A quantum dot of 21 unit cubes in four layers

Layer 1:
· · · · · ·
· · · · · ·
· · · · · ·
· · · A · ·
· · · · · ·

Layer 2:
· · B · · ·
· · C D · ·
· E F G · ·
H I J K · ·
L · · · · ·

Layer 3:
· · · · · ·
· M N O · ·
· · P Q R S
· · · · · T
· · · · · ·

Layer 4:
· · · · · ·
· U · · · ·
· · · · · ·
· · · · · ·
· · · · · ·

Layers are stacked along z, with x to the right and y up the page. Bound the lowest eigenvalue λ of the continuum −∇² in the union of A to U, with ψ = 0 on its surface. Where is the coarse lower bound's slack?

Bounds are rounded outwards (lower ones down, upper ones up). Gaps come from the printed bounds.

Enlarging the dot lowers λ, so the enclosing 6×5×4 box gives λ ≥ π²(1/36 + 1/25 + 1/16) ≥ 1.285. The ball of the same volume 21, with a radius just under 1.7115, lies lower too (Faber–Krahn), so λ ≥ π²/1.7115² ≥ 3.369. Along a wall-to-wall chord of length ℓ, the kinetic energy is at least π²/ℓ² per unit probability. Summed over the axis-parallel chords through a point, 1/ℓ² is 1/16 + 1/9 + 1/4 = 61/144 in F and K; 1/9 + 1/9 + 1/4 = 17/36 in G; 1/16 + 1/4 + 1/4 = 9/16 in C, P and Q; 1/9 + 1/4 + 1/4 = 11/18 in D, N and O; 1/16 + 1/16 + 1 = 9/8 in J; 1/16 + 1/4 + 1 = 21/16 in H, I and S; and no less in A, B, E, L, M, R, T and U. So λ ≥ 61π²/144 ≥ 4.180.

A plane section, which costs at least its own lowest level (certified separately), can replace two of the chords. Each cube then pays for its section and for the chord normal to it.

normal | sections and their lower bounds | a cheapest cube | λ ≥
x | BCFJNP 4.48; ADGKOQ 4.66; EI, HL, MU, ST 12.33; R 19.73 | J: 4.48 + π²/16 | 5.09
y | EFGPQRS 4.49; CDMNOU 4.66; AHIJK 9.31; B, L, T 19.73 | F: 4.49 + π²/16 | 5.10
z | BCDEFGHIJKL 2.66; MNOPQRST 4.48; A, U 19.73 | C: 2.66 + π²/4 | 5.12

The inscribed 2×2×2 box CDFGNOPQ gives λ ≤ 3π²/4 ≤ 7.403. A better trial state mixes the normalized ground states of two boxes, each extended by zero: u₁ on CDFGNOPQ (2×2×2, level 7.403) and u₂ on EFGIJK (3×2×1, level 13.44). Where they overlap, (∫uᵢuⱼ, ∫∇uᵢ·∇uⱼ) is (0.154, 0.170) for u₁u₂. These are rounded to the safe side, and ψ = 5u₁ + u₂ has ∫ψ² ≥ 27.54 and ∫|∇ψ|² ≤ 200.215, so λ ≤ 7.270.

Hersch's method gives each shared face its own number p, and adds p∫ψ² over that face to the energy on one side and −p∫ψ² on the other, which changes nothing in total. Each cube then separates into intervals with these Robin coefficients at their ends (∞ at walls), and λ is at least the lowest cube's level. The table gives each interval's two coefficients and its ground state, with rounded constants and coordinates measured within the cube, and adds up the exact levels, each rounded down.

cube | x ends: ground state | y | z | level ≥
A | (∞, ∞): sin(πx) | (∞, ∞): sin(πy) | (∞, −3.6): sinh(3.59z) | 9.86 + 9.86 − 12.93 = 6.79
B | (∞, ∞): sin(πx) | (−3.6, ∞): sinh(3.59(1−y)) | (∞, ∞): sin(πz) | 9.86 − 12.93 + 9.86 = 6.79
C | (∞, 0.3): sin(1.74x) | (−0.3, 3.6): sin(1.01(1−y) + 0.27) | (∞, 0): sin(πz/2) | 3.03 + 1.01 + 2.46 = 6.50
D | (−0.3, ∞): sin(1.35(1−x)) | (−0.1, ∞): sin(1.50(1−y)) | (∞, 0): sin(πz/2) | 1.82 + 2.26 + 2.46 = 6.54
E | (∞, −2.9): sinh(2.88x) | (1.6, ∞): sin(2.20(1−y)) | (∞, ∞): sin(πz) | −8.31 + 4.83 + 9.86 = 6.38
F | (2.9, 0): cos(1.18(1−x)) | (2, 0.3): sin(1.25y + 0.56) | (∞, 0.6): sin(1.88z) | 1.40 + 1.55 + 3.53 = 6.48
G | (0, ∞): cos(πx/2) | (1.8, 0.1): sin(1.11y + 0.55) | (∞, 0.2): sin(1.69z) | 2.46 + 1.22 + 2.85 = 6.53
H | (∞, −3.1): sinh(3.09x) | (3.6, ∞): sin(2.53(1−y)) | (∞, ∞): sin(πz) | −9.54 + 6.39 + 9.86 = 6.71
I | (3.1, −1.3): sinh(1.20x + 0.41) | (∞, −1.6): sinh(1.43y) | (∞, ∞): sin(πz) | −1.44 − 2.04 + 9.86 = 6.38
J | (1.3, −0.3): sin(0.674x + 0.48) | (∞, −2): sinh(1.92y) | (∞, ∞): sin(πz) | 0.45 − 3.67 + 9.86 = 6.64
K | (0.3, ∞): sin(1.74(1−x)) | (∞, −1.8): sinh(1.68y) | (3.6, ∞): sin(2.53(1−z)) | 3.03 − 2.82 + 6.39 = 6.60
L | (∞, ∞): sin(πx) | (∞, −3.6): sinh(3.59y) | (∞, ∞): sin(πz) | 9.86 − 12.93 + 9.86 = 6.79
M | (∞, −3.1): sinh(3.09x) | (∞, ∞): sin(πy) | (∞, 3.6): sin(2.53z) | −9.54 + 9.86 + 6.39 = 6.71
N | (3.1, 0): cos(1.20(1−x)) | (0, ∞): cos(πy/2) | (0, ∞): cos(πz/2) | 1.44 + 2.46 + 2.46 = 6.36
O | (0, ∞): cos(πx/2) | (−0.4, ∞): sin(1.26(1−y)) | (0, ∞): cos(πz/2) | 2.46 + 1.59 + 2.46 = 6.51
P | (∞, 0.2): sin(1.69x) | (∞, 0): sin(πy/2) | (−0.6, ∞): sin(1.05(1−z)) | 2.85 + 2.46 + 1.10 = 6.41
Q | (−0.2, 3.6): sin(1.09(1−x) + 0.30) | (∞, 0.4): sin(1.79y) | (−0.2, ∞): sin(1.43(1−z)) | 1.19 + 3.20 + 2.05 = 6.44
R | (−3.6, 3.1): cosh(3.60(1−x) + 1.3) | (∞, ∞): sin(πy) | (∞, ∞): sin(πz) | −12.97 + 9.86 + 9.86 = 6.75
S | (−3.1, ∞): sinh(3.09(1−x)) | (3.6, ∞): sin(2.53(1−y)) | (∞, ∞): sin(πz) | −9.54 + 6.39 + 9.86 = 6.71
T | (∞, ∞): sin(πx) | (∞, −3.6): sinh(3.59y) | (∞, ∞): sin(πz) | 9.86 − 12.93 + 9.86 = 6.79
U | (∞, ∞): sin(πx) | (∞, ∞): sin(πy) | (−3.6, ∞): sinh(3.59(1−z)) | 9.86 + 9.86 − 12.93 = 6.79

Hence λ ≥ 6.36, set by N, which beats the planes' 5.12. Subdividing tightens this. Each row below uses the optimal p on its grid for the lower bound, and Rayleigh–Ritz with piecewise triquadratic functions for the upper one. Graded parts grow as 1:3:5 from both ends.

parts per side | numbers p | functions | lower | upper | gap/upper | time
1 | 27 | 57 | 6.49 | 7.04 | 7.8% | 10 ms
2 equal | 360 | 835 | 6.65 | 6.93 | 4.0% | 60 ms
4 equal | 3456 | 8583 | 6.76 | 6.90 | 2.0% | 0.6 s
4 graded | 3456 | 8583 | 6.804 | 6.891 | 1.3% | 0.8 s
6 graded | 12312 | 31307 | 6.841 | 6.885 | 0.64% | 8.7 s

With undivided cubes, the best p makes all 21 levels equal, and their Lagrange multipliers act as probabilities. On the best trial state the 21 inequalities have a total slack of 6.885 − 6.49 ≈ 0.40. The shares, uncertified, are:

cube | multiplier | trial probability | slack
F | 17.9% | 16.4% | 31.5%
G | 13.7% | 13.9% | 14.8%
C | 11.5% | 12.1% | 10.0%
Q | 11.9% | 11.9% | 11.2%
P | 11.4% | 11.9% | 4.5%
N | 11.6% | 11.4% | 12.5%
D | 8.8% | 10.4% | 1.0%
O | 8.7% | 10.0% | 1.1%
J | 1.4% | 0.7% | 1.8%
K | 1.2% | 0.6% | 4.4%
E | 0.7% | 0.3% | 2.3%
M | 0.4% | 0.1% | 2.1%
B | 0.2% | 0.1% | 1.2%
R | 0.3% | 0.1% | 1.3%
the other seven together | 0.3% | 0.1% | 0.3%